Bounds on the magnetization of the Hubbard model with exchange on a chain with triangles, four-rings and four sites per cell at n = 3/4

Spin-½ electrons move on an infinite one-dimensional lattice with sites A, B, C and D in each cell. Each cell's bonds, with the far end's cell offset in brackets, are of five types:
  α: A–B
  β: A–C, B–D
  γ: A–D, B–C
  δ: A–D(1), C–B(1)
  ζ: B–A(1)
Coordination numbers are 5 for A and B, and 3 for C and D.

  H = Σ_bonds [−t T_ij + J S_i·S_j] + Σ_sites U d_i,

with T_ij = Σ_σ (c†_iσ c_jσ + h.c.), n_i = n_i↑ + n_i↓, d_i = n_i↑ n_i↓ and S_i the spin at i. Here t = 1, J = −0.4 and U = 4. There are n = 3/4 electrons per site, or 3 per cell. Let m be twice the total Sᶻ per site, and e(m) the lowest energy per site at that m. How large can m be in a ground state, with and without a field term −b m?

Bounds are rounded outwards (lower ones down, upper ones up), the lines' intercepts down and trial values Φ up. Percentages come from the printed numbers, and the percentage of saturation is rounded up.

Lower bounds come from Anderson's argument. In a symmetry-averaged state equivalent terms have equal means, so one cell of H − μ Σ n_i − 2bSᶻ has the same mean as any cluster operator h with the same total coefficient for each type of term. That mean is at least the lowest level of h over all particle numbers, or the sum of these if several clusters share h. The equivalent sites are A ~ B and C ~ D. The coefficients are optimized on the sites A0 B0 C0 B1 (I) and A0 B0 C0 A1 (II), and then on A0 B0 C0 D0 A1 B1 D1, there with T_ij and S_i·S_j allowed on further pairs, in 5 s a point. Sites are named by position, so B1 is site B of cell 1. Upper bounds are from matrix-product states of bond dimension up to 56. The gap between the two is given relative to the energy 1.062 that the lowest trial state gains over uncorrelated sites, filled at random so as to minimize just the on-site terms. These have energy 0.

At m = 1/12, with sites numbered from 1 as listed, the coefficients on four sites, at μ = 0.73 and b = 0.07, round to
  h on I = −0.36 T_12 − 1.83 T_13 − 1.39 T_23 − 2 T_34 − 0.26 S_1·S_2 − 0.71 S_1·S_3 − 0.55 S_2·S_3 − 0.8 S_3·S_4 + 2.39 d_1 + 0.77 d_2 + 0.5 d_4 + 7.55 d_3 − 0.96 n_1 − 0.34 n_2 + 0.33 n_4 − 1.26 n_3 − 0.09 Sᶻ_1 − 0.03 Sᶻ_2 + 0.06 Sᶻ_4 − 0.28 Sᶻ_3.
  h on II = −0.64 T_12 − 0.17 T_13 − 0.61 T_23 − T_24 − 0.14 S_1·S_2 − 0.09 S_1·S_3 − 0.25 S_2·S_3 − 0.4 S_2·S_4 + 0.72 d_1 + 3.2 d_2 + 0.42 d_4 + 0.45 d_3 − 0.31 n_1 − 0.39 n_2 + 0.21 n_4 − 0.2 n_3 − 0.03 Sᶻ_1 − 0.26 Sᶻ_2 + 0.07 Sᶻ_4.
With 0, 1, 2, … electrons the lowest levels are about 0.00, −4.08, −6.335, −6.338, −6.296, −5.80, −4.59, −1.01, 6.75 on I; 0.00, −1.67, −2.579, −2.583, −2.534, −2.23, −1.74, −0.11, 3.41 on II. The proved minima give e ≥ [−6.3379 − 2.5833 + 0.73 × 3 + 0.07 × 1/3]/4 ≥ −1.677. A separate certificate, not shown, has less rounded coefficients, and its own minima over all particle numbers give −1.675.

At m = 7/12, the coefficients on four sites, at μ = 0.36 and b = 1.93, round to
  h on I = −0.52 T_12 − 1.29 T_13 − 1.18 T_23 − 2 T_34 − 0.67 S_1·S_2 − 0.45 S_1·S_3 − 0.52 S_2·S_3 − 0.8 S_3·S_4 + 0.4 d_1 + 0.08 d_2 + 2.72 d_4 + 6.76 d_3 + 0.28 n_1 + 0.35 n_2 − 0.69 n_4 − 0.86 n_3 − 1.35 Sᶻ_1 − 1.24 Sᶻ_2 − 0.97 Sᶻ_4 − 5.31 Sᶻ_3.
  h on II = −0.48 T_12 − 0.71 T_13 − 0.82 T_23 − T_24 + 0.27 S_1·S_2 − 0.35 S_1·S_3 − 0.28 S_2·S_3 − 0.4 S_2·S_4 − 0.07 d_1 + 3 d_2 + 1.87 d_4 + 1.24 d_3 + 0.27 n_1 − 0.5 n_2 − 0.43 n_4 + 0.14 n_3 − 1.32 Sᶻ_1 − 1.98 Sᶻ_2 − 0.86 Sᶻ_4 − 2.41 Sᶻ_3.
The levels are about 0.00, −5.21, −6.330, −6.331, −6.315, −5.46, −3.61, −1.36, 8.12 on I; 0.00, −2.75, −3.997, −3.999, −3.995, −3.57, −2.02, 0.70, 5.00 on II. The proved minima give e ≥ [−6.3306 − 3.9988 + 0.36 × 3 + 1.93 × 7/3]/4 ≥ −1.187. A separate certificate with less rounded coefficients gives −1.186.

The table's other lower bounds, including all those on 7 sites, come from separate certificates that are not shown. Unless stated otherwise, what follows uses the better lower bound in each row. Full polarization is m = 3/4. Each certificate holds at every m, as a line of slope b below e(m).
m | lower bound, 4 sites | lower bound, 7 sites | upper bound | gap | the better bound's line
0 | −1.678 | −1.207 | −1.061 | 14% | −1.207
1/12 | −1.675 | −1.207 | −1.054 | 14% | −1.207
1/4 | −1.628 | −1.207 | −1.062 | 14% | −1.208 + 0.002m
5/12 | −1.452 | −1.202 | −1.036 | 16% | −1.249 + 0.111m
1/2 | −1.338 | −1.164 | −0.974 | 18% | −1.679 + 1.03m
7/12 | −1.186 | −1.066 | −0.924 | 13% | −1.818 + 1.288m
3/4 | −0.851 | −0.827 | −0.727 | 9.4% | –
At full polarization any large enough b will do, so no line is listed.

Without a field, no line may lie above a trial energy at the ground state's m. Here the state with m = 1/4 reaches −1.062, so m ≤ (−1.062 + 1.818)/1.288 ≤ 0.59. That is 79% of saturation at most. By convexity and spin reversal e(0) is the minimum, so full polarization costs at least −0.827 + 1.062 = 0.235 and at most −0.727 + 1.207 = 0.48 per site. To beat the state with m = 5/12, saturation needs b ≥ (−0.827 + 1.036)/(1/3) ≥ 0.627.

In a field, m minimizes e − bm. A line a + sm and a trial value Φ of e − bm then require a + (s − b)m ≤ Φ.
  At b = 0.3 the state with m = 5/12 reaches −1.161, so m ≤ (−1.161 + 1.818)/(1.288 − 0.3) ≤ 0.67.
  At b = 0.5 the state with m = 5/12 reaches −1.244, so m ≥ (−1.244 + 1.207)/(0 − 0.5) ≥ 0.07 and m ≤ (−1.244 + 1.818)/(1.288 − 0.5) ≤ 0.73.
  At b = 0.8 the state with m = 7/12 reaches −1.390, so m ≥ (−1.390 + 1.207)/(0 − 0.8) ≥ 0.22.
  At b = 1 the state with m = 7/12 reaches −1.507, so m ≥ (−1.507 + 1.207)/(0 − 1) ≥ 0.30.

Convexity also brackets the field that holds a given m between chords (lower limits under 0.01 are left out):
  m = 1/12: b ≤ (−1.036 + 1.207)/(1/3) ≤ 0.52
  m = 1/4: b ≤ (−0.924 + 1.207)/(1/3) ≤ 0.85
  m = 5/12: b ≤ (−0.727 + 1.202)/(1/3) ≤ 1.43
  m = 1/2: b ≤ (−0.727 + 1.164)/0.25 ≤ 1.75
  m = 7/12: b ≤ (−0.727 + 1.066)/(1/6) ≤ 2.04